LiBe⁶⁺ at a bond length of 1.5: a lower bound from the local energy, built term by term

An electron moves around two fixed nuclei on the z axis: A, of charge 4, at z = −0.75, and B, of charge 3, at z = 0.75. Its distances are a from A and b from B. E is the ground-state energy. In atomic units, without the constant Coulomb energy between A and B,
  H = −∇²/2 + V, with V = −4/a − 3/b.
A large variational calculation gives E ≈ −10.02255 (computed), and the continuum starts at 0. The task is to prove a lower bound without a basis set.

The configurations are |a − b| ≤ 1.5 ≤ a + b. Let c = (a² + b² − 2.25)/(2ab), the cosine of the angle between the directions to A and B. The lowest state is unique and has no nodes, so it is a function of a and b. With Δ = ∇²,
  |∇a|² = 1, |∇b|² = 1, ∇a·∇b = c, Δa = 2/a, Δb = 2/b.

The local energy of φ = exp(−S) is
  W = Hφ/φ = V + ΔS/2 − |∇S|²/2.
For any state ψ of this form, integration by parts gives ⟨ψ|H − W|ψ⟩ = ∫|∇ψ − ψ∇φ/φ|²/2 ≥ 0, so E ≥ inf W (Barta's inequality). Here S must be finite inside the region. It may have cusps, but no kink across a surface, which would add a delta function to W. W is concave in the coefficients of S, so optimizing them is a convex problem with one constraint for each configuration, and only a few constraints are active. Adding a multiple of f to S changes W at the rate Δf/2 − ∇S·∇f. It can raise the best bound by at most its coefficient times the sum of these rates, weighted by the active constraints' Lagrange multipliers. Limits are for ε → 0⁺. Where W diverges, the constraint is that its leading coefficient is not negative, and the rates are those of that coefficient. The rates use the printed coefficients. Multipliers and optimized values are only computed. The multipliers add up to 1, apart from those where W diverges, and negligible ones are left out. “Proved” means that W ≥ the bound, with its denominators cleared, was verified rigorously for all configurations by Bernstein subdivision. Proved bounds are rounded down, and the gaps and their percentages come from the bounds and E as printed.

Start with S = αa + βb, for which
  W = (α − 4)/a + (β − 3)/b − α²/2 − β²/2 − αβc.
With β = 3 and α = 4, E ≥ −24.5 is proved, which leaves a gap of 14 to the computed E.
At the optimum, the active constraints are:
  (1) a = 0.5, b = 2 (on the axis, on the side of A): W = −α²/2 − αβ − β²/2 + 2α + β/2 − 19/2, multiplier 1
  (2) a = 1.5 + ε, b = ε (at B): εW → β − 3, multiplier 6.5
  (3) a = ε, b = 1.5 + ε (at A): εW → α − 4, multiplier 5
Constraint (1) lies on a = b − 1.5, where
  W = (β − 3)/b − (α + β)²/2 + 2(α − 4)/(2b − 3).

Each new term comes from a scan of simple ones, with constants sized from the variational wave function. Every candidate in turn is added, with all the coefficients roughly optimized, and one is picked by how much of the gap it closes, with a penalty for a long Δf. The other candidates shown are sampled afterwards, favouring those that gain, but leaving out any that beat it or nearly tie. Pairs of the candidates shown are tried too, though some may be skipped. A pair is kept only if it looks clearly better than those tried that include the term picked and have no tiny coefficient. The search also tries dropping a term that it added earlier, or changing any constant in it. These tries are reported only when they are adopted.

Round 1. About 55 candidates are tried for a term γf, including these:
  f = ln(2.5 − a + b), Δf = −2/(a(2.5 − a + b)) + 2/(b(2.5 − a + b)) + 2(c − 1)/(2.5 − a + b)².
  f = ln(3 + a² + b²), Δf = (45 + 4a² + 4b²)/(3 + a² + b²)².
  f = ln(1 + a² + b²), Δf = (21 + 4a² + 4b²)/(1 + a² + b²)².
One more from the sample is left out, because its weighted sum of rates is unreliable.
With all the coefficients optimized again:
  f | rates at (1), (2), (3) | weighted sum | best γ | bound
  ln(2.5 − a + b) | −0.38, 1, −0.25 | 4.9 | 5.5 | −10.4
  ln(3 + a² + b²) | −4.2, 0, 0 | −4.2 | no gain (meaning under about 1% of what is left to gain)
  ln(1 + a² + b²) | −6.0, 0, 0 | −6 | no gain
Keep ln(2.5 − a + b), so that S = αa + βb + γ ln(2.5 − a + b).
With γ = 5.5, β = −1.22 and α = 5.4, E ≥ −10.38 is proved, which leaves a gap of 0.36.
At the optimum, the active constraints are:
  (1) a = 1.49, b = 0.27 (on the side of B): multiplier 0.68
  (2) a = 0.19, b = 1.57 (on the side of A): multiplier 0.32

Round 2. About 50 candidates are tried for a term δf, including these:
  f = ln(0.5 + b), Δf = 2/(b(0.5 + b)) − 1/(0.5 + b)².
  f = ln(0.5 + (a − b)²), Δf = 4(a − b)/(a(0.5 + (a − b)²)) − 4(a − b)/(b(0.5 + (a − b)²)) + 4(1 − c)/(0.5 + (a − b)²) + 8(a − b)²(c − 1)/(0.5 + (a − b)²)².
  f = ln(5 + b²), Δf = 6/(5 + b²) − 4b²/(5 + b²)².
  f = ln(1 + b²), Δf = 6/(1 + b²) − 4b²/(1 + b²)².
With all the coefficients optimized again:
  f | rates at (1), (2) | weighted sum | best δ | bound
  ln(0.5 + b) | −0.11, −0.71 | −0.30 | −0.031 | −10.36
  ln(0.5 + (a − b)²) | −1.9, −3.1 | −2.3 | −0.20 | −10.13
  ln(5 + b²) | 0.25, −0.47 | 0.020 | no gain
  ln(1 + b²) | 1.1, −1.2 | 0.36 | 0.053 | −10.35
Keep ln(0.5 + (a − b)²), so that S = αa + βb + γ ln(2.5 − a + b) + δ ln(0.5 + (a − b)²).
With δ = −0.205, γ = 3.92, β = −0.66 and α = 4.78, E ≥ −10.131 is proved, which leaves a gap of 0.11.
At the optimum, the active constraints are:
  (1) a = 0.224, b = 1.538 (on the side of A): multiplier 0.81
  (2) a = 0.68, b = 1.08 (on the side of A): multiplier 0.17
  (3) a = 1.53, b = 0.23 (on the side of B): multiplier 0.02

Round 3. About 45 candidates are tried for a term ηf, including these:
  f = ln(0.5 + a + b), Δf = 2/(a(0.5 + a + b)) + 2/(b(0.5 + a + b)) − 2(1 + c)/(0.5 + a + b)².
  f = ln(a + b), Δf = 2/(a(a + b)) + 2/(b(a + b)) − 2(1 + c)/(a + b)².
  f = a², Δf = 6. It makes ε²W → −2η² at a = 1/ε + 1.5, b = 1/ε, so η = 0.
  f = ln(0.5 + a²), Δf = 6/(0.5 + a²) − 4a²/(0.5 + a²)².
With all the coefficients optimized again:
  f | rates at (1), (2), (3) | weighted sum | best η | bound
  ln(0.5 + a + b) | −0.24, −0.10, −0.22 | −0.22 | −0.28 | −10.068
  ln(a + b) | −0.40, −0.18, −0.37 | −0.36 | −0.17 | −10.071
  ln(0.5 + a²) | 1.8, −2.8, −1.5 | 0.95 | 0.028 | −10.103
Keep ln(0.5 + a + b), so that S = αa + βb + γ ln(2.5 − a + b) + δ ln(0.5 + (a − b)²) + η ln(0.5 + a + b).
With η = −0.28, δ = −0.202, γ = 3.92, β = −0.528 and α = 4.906, E ≥ −10.069 is proved, which leaves a gap of 0.046.
At the optimum, the active constraints are:
  (1) a = 0.33, b = 1.64 (on the side of A): multiplier 0.59
  (2) a = 0.78, b = 1.18 (on the side of A): multiplier 0.21
  (3) a = 0.093, b = 1.407 (between A and B, on the side of A): multiplier 0.17
  (4) a = 1.63, b = 0.33 (on the side of B): multiplier 0.03
Constraint (3) lies on a = 0.75 + 0.5ℓ, b = 0.75 − 0.5ℓ for some ℓ, where
  W = 4δ/(0.5 + ℓ²) + 8δℓ/((0.5 + ℓ²)(3 + 2ℓ)) − 8δℓ/((0.5 + ℓ²)(3 − 2ℓ)) − 8δℓ²/(0.5 + ℓ²)² + 2(2α + η − 8)/(3 + 2ℓ) − 8γ/((3 + 2ℓ)(5 − 2ℓ)) + 2(2β + η − 6)/(3 − 2ℓ) + 8γ/((3 − 2ℓ)(5 − 2ℓ)) − 8γ/(5 − 2ℓ)² − (α − β + 4δℓ/(0.5 + ℓ²) − 4γ/(5 − 2ℓ))²/2.

Round 4. About 40 candidates are tried for a term ζf, including these:
  f = ab/(5 + a + b), Δf = 2a/(b(5 + a + b)) + 2b/(a(5 + a + b)) + 2c/(5 + a + b) − 2a(2 + c)/(5 + a + b)² − 2b(2 + c)/(5 + a + b)² + 4ab(1 + c)/(5 + a + b)³.
  f = ln(2.5 + a − b), Δf = 2/(a(2.5 + a − b)) − 2/(b(2.5 + a − b)) + 2(c − 1)/(2.5 + a − b)².
  f = 1/(a² + b²), Δf = −2(9 − 2a² − 2b²)/(a² + b²)³.
  f = (a − b)², Δf = 12 − 4a/b − 4b/a − 4c.
  f = a². It makes ε²W → −2ζ² at a = 1/ε + 1.5, b = 1/ε, so ζ = 0.
  f = (a − b)³, Δf = −6a²/b + 30a + 6b²/a − 30b − 12ac + 12bc.
One more from the sample is left out, because its weighted sum of rates is unreliable.
With all the coefficients optimized again:
  f | rates at (1), (2), (3), (4) | weighted sum | best ζ | bound
  ab/(5 + a + b) | −0.275, −0.320, 1.37, −0.161 | −0.0014 | no gain
  ln(2.5 + a − b) | 0.088, −1.8, 0.54, −0.46 | −0.25 | −0.068 | −10.055
  1/(a² + b²) | 1.1, 0.77, −3.2, 1.3 | 0.31 | no gain
  (a − b)² | −0.37, 4.8, −2.1, −3.1 | 0.34 | 0.060 | −10.057
  (a − b)³ | −1.2, −4.3, −3.7, −4.0 | −2.4 | −0.0089 | −10.052
Keep (a − b)³, so that S = αa + βb + γ ln(2.5 − a + b) + δ ln(0.5 + (a − b)²) + η ln(0.5 + a + b) + ζ(a − b)³.
With ζ = −0.009, η = −0.28, δ = −0.164, γ = 4.37, β = −0.741 and α = 5.115, E ≥ −10.054 is proved, which leaves a gap of 0.031.

In all, S = 5.115a − 0.741b + 4.37 ln(2.5 − a + b) − 0.164 ln(0.5 + (a − b)²) − 0.28 ln(0.5 + a + b) − 0.009(a − b)³
gives E ≥ −10.054. The gap is 0.22% of the first one, and 0.31% of the binding energy. Optimized, all the terms give −10.052, and leaving out one that was added earlier would give:
  without ln(2.5 − a + b): −12.00
  without ln(0.5 + (a − b)²): −10.29
  without ln(0.5 + a + b): −10.113